Casimir bounds for Fe₅Cr₄ as a 9-site fragment of the triangular lattice

Sites 1, 3, 6, 9 are Cr³⁺ (s = 3/2); sites 2, 4, 5, 7, 8 are Fe³⁺ (s = 5/2). H = Σ J Sᵢ·Sⱼ over 10 bonds (model values, cm⁻¹):
J = 20 on 2–4, 4–5, 5–7, 7–8
J = 10 on 1–2, 2–3, 3–4, 6–7, 6–8, 8–9
Bound E₀, the lowest of its 1,990,656 energies, by splitting H into solvable pieces.

Bounds, including those in the coupled state's steps, are rounded outwards (lower ones down, upper ones up). Gaps, the slack and its shares come from the printed numbers.

If H is a sum of pieces, E₀ is at least the sum of their lowest eigenvalues. S(A) sums the spins on the sites A, so S(A)² = Σ s(s+1) + 2Σ Sᵢ·Sⱼ. Two such spins of sizes a and b, coupled to c (written a ⊗ b → c), have S(A)·S(B) = [c(c+1) − a(a+1) − b(b+1)]/2. Images are under (1 9)(2 8)(3 6)(4 7).

Minimizing each bond, E₀ ≥ −6×10×(3/2)×(5/2 + 1) − 4×20×(5/2)×(5/2 + 1) = −1015. That would need S₄·S(2,3,5) = −2×8.75 − 5.25 = −22.75, below its minimum −18.75.

A star is a site with some of its neighbours. A linear program shares the couplings among stars:
  10 S₂·S(1,3,4) ≥ −10×(5/2)×(11/2 + 1) = −162.5; likewise S₈·S(6,7,9)
  10 S₄·S(2,3,5) ≥ −10×(5/2)×(13/2 + 1) = −187.5; likewise S₇·S(5,6,8)
  10 S₅·S(4,7) ≥ −10×(5/2)×(5 + 1) = −150
Pairs in several pieces get their full J: 2×10 = 20 on 2–4, 4–5 (and pairs equivalent by symmetry). So E₀ ≥ −2×162.5 − 2×187.5 − 150 = −850. No weights do better: ⟨Sᵢ·Sⱼ⟩ = −5.25 on 1–2, 8–9; −4.375 on 2–3, 6–8; −6.625 on 2–4, 7–8; −4.625 on 3–4, 6–7; −7.5 on 4–5, 5–7 obeys all such inequalities at this energy. But it makes S(2,3,4)² = 21.25 + 2×(−4.375 − 6.625 − 4.625) = −10, below its minimum 0.75.

Adding triangles:
  10 S₂·S(1,4) ≥ −10×(5/2)×(4 + 1) = −125; likewise S₈·S(7,9)
  5 S(2,3,4)² ≥ 5×(1/2)×(3/2) = 3.75; likewise S(6,7,8)²
  20 S₅·S(4,7) ≥ −20×(5/2)×(5 + 1) = −300
Pairs in several pieces get their full J: 2×10 = 20 on 2–4 (and pairs equivalent by symmetry). Subtract the squares' s(s+1) terms, 20×8.75 + 10×3.75 = 212.5. So E₀ ≥ −2×125 + 2×3.75 − 300 − 212.5 = −755.

S(A)², S(B)² and S(A)·S(B) commute, so mixed pieces are solvable too, bonded or not:
  5.4 S₂·S(1,3,4) + 1.5 S(1,3,4)² is least at 5/2 ⊗ 9/2 → 2: 5.4×(−13.75) + 1.5×24.75 = −37.125 [2 images]
  5.5 S₄·S(2,3,5) + 1.25 S(2,3,5)² is least at 5/2 ⊗ 11/2 → 3: 5.5×(−16.25) + 1.25×35.75 = −44.6875 [2 images]
  −3 S₁·S(3,4) + 0.75 S(3,4)² is least at 3/2 ⊗ 3 → 9/2: −3×4.5 + 0.75×12 = −4.5 [2 images]
  4.6 S₂·S(1,4) ≥ −4.6×(5/2)×(4 + 1) = −57.5; likewise S₈·S(7,9)
  4.5 S₄·S(2,5) ≥ −4.5×(5/2)×(5 + 1) = −67.5; likewise S₇·S(5,8)
  −2.5 S₅·S(2,3) + 1.05 S(2,3)² is least at 5/2 ⊗ 2 → 9/2: −2.5×5 + 1.05×6 = −6.2 [2 images]
  10 S₅·S(4,7) ≥ −10×(5/2)×(5 + 1) = −150
Pairs in several pieces get their full J: 5.4 + 4.6 = 10 on 1–2; 3 − 3 = 0 on 1–3, 1–4; 5.4 + 2.5 + 2.1 = 10 on 2–3; 5.5 + 5.4 + 4.6 + 4.5 = 20 on 2–4; 2.5 − 2.5 = 0 on 2–5, 3–5; 5.5 + 3 + 1.5 = 10 on 3–4; 10 + 5.5 + 4.5 = 20 on 4–5 (and pairs equivalent by symmetry). Subtract the squares' s(s+1) terms, 11.6×8.75 + 12.1×3.75 = 146.875. So E₀ ≥ −2×37.125 − 2×44.6875 − 2×4.5 − 2×57.5 − 2×67.5 − 2×6.2 − 150 − 146.875 = −731.9.

Any state's mean energy bounds E₀ from above. A collinear state with 2, 5, 8 down frustrates 3–4, 6–7 and gives −4×125 − 4×37.5 + 2×37.5 = −575. In a coupled state Sᵢ acts as gᵢS(A) (projection theorem), with g = 1 at first. Joining A to B adds the energy K times the product S(A)·S(B), where K = Σ J gᵢgⱼ over the bonds between them:
  Align S(1,3,4) to 11/2: g = 3/11 for s = 3/2 and 5/11 for s = 5/2, inner bonds 10×3.75 = 37.5.
  S(1,3,4) with S₂, 11/2 ⊗ 5/2 → 3: product (12 − 35.75 − 8.75)/2 = −16.25, K = 2×10×(3/11) + 20×(5/11) = 160/11, energy −2600/11; g scales by (35.75 − 16.25)/12 = 13/8 and −5/8.
  S(1,2,3,4) with S₇, 3 ⊗ 5/2 → 11/2: product (35.75 − 12 − 8.75)/2 = 7.5, K = 0, energy 0; g scales by (12 + 7.5)/35.75 = 6/11 and 5/11.
  S(1,2,3,4,7) with S₅, 11/2 ⊗ 5/2 → 3: product (12 − 35.75 − 8.75)/2 = −16.25, K = 20×(195/484) + 20×(5/11) = 2075/121, energy < −278.667; g scales by (35.75 − 16.25)/12 = 13/8 and −5/8.
  S(1…5,7) with S₆, 3 ⊗ 3/2 → 7/2: product (15.75 − 12 − 3.75)/2 = 0, K = 10×(65/88) = 325/44, energy 0; g scales by (12 + 0)/15.75 = 16/21 and 5/21.
  S(1…7) with S₉, 7/2 ⊗ 3/2 → 5: product (30 − 15.75 − 3.75)/2 = 5.25, K = 0, energy 0; g scales by (15.75 + 5.25)/30 = 7/10 and 3/10.
  S(1…7,9) with S₈, 5 ⊗ 5/2 → 5/2: product (8.75 − 30 − 8.75)/2 = −15, K = 10×(1/6) + 20×(13/33) + 10×(3/10) = 138/11, energy −2070/11.
So E₀ ≤ 37.5 − 2600/11 − 278.667 − 2070/11 < −665.71, with S = 5/2.

method | certified E₀ | relative gap to −693.12
10 bonds | ≥ −1015.00 | 46%
+ 19 stars | ≥ −850.00 | 23%
+ 2 triangles | ≥ −755.00 | 8.9%
13 pieces as above | ≥ −731.90 | 5.6%
best mixed pieces found (0.7 s) | ≥ −728.86 | 5.2%
SDP, ⟨O†O⟩ ≥ 0 for O linear in the spins (20 moments, <0.1 s) | ≥ −833.32 | 20%
SDP, O quadratic (366 moments, 0.3 s) | ≥ −699.67 | 0.95%
collinear | ≤ −575.00 | 17%
coupled | ≤ −665.71 | 4.0%
matrix-product state (80 multiplets kept, S = 5/2, 2 s) | ≤ −693.12 | 0

Uncertified ⟨Sᵢ·Sⱼ⟩, averaged over images, in the matrix-product state (coupled state in brackets): −4.67 (−4.47) on 1–2, −1.18 (−3.47) on 2–3, −7.03 (−6.65) on 2–4, −0.40 (1.88) on 3–4, −7.17 (−6.97) on 4–5. The last split's slack, −693.12 + 731.9 = 38.78, divides among its pieces by how far their means in that state (from unrounded correlations) exceed their minima:
piece | mean | minimum | share with images
4.6 S₂·S(1,4) | −53.85 | −57.5 | 19%
4.5 S₄·S(2,5) | −63.9 | −67.5 | 19%
10 S₅·S(4,7) | −143.3 | −150 | 17%
5.4 S₂·S(1,3,4) + 1.5 S(1,3,4)² | −34.35 | −37.125 | 14%
5.5 S₄·S(2,3,5) + 1.25 S(2,3,5)² | −42.24 | −44.6875 | 13%
−2.5 S₅·S(2,3) + 1.05 S(2,3)² | −3.8 | −6.2 | 12%
−3 S₁·S(3,4) + 0.75 S(3,4)² | −3.3 | −4.5 | 6%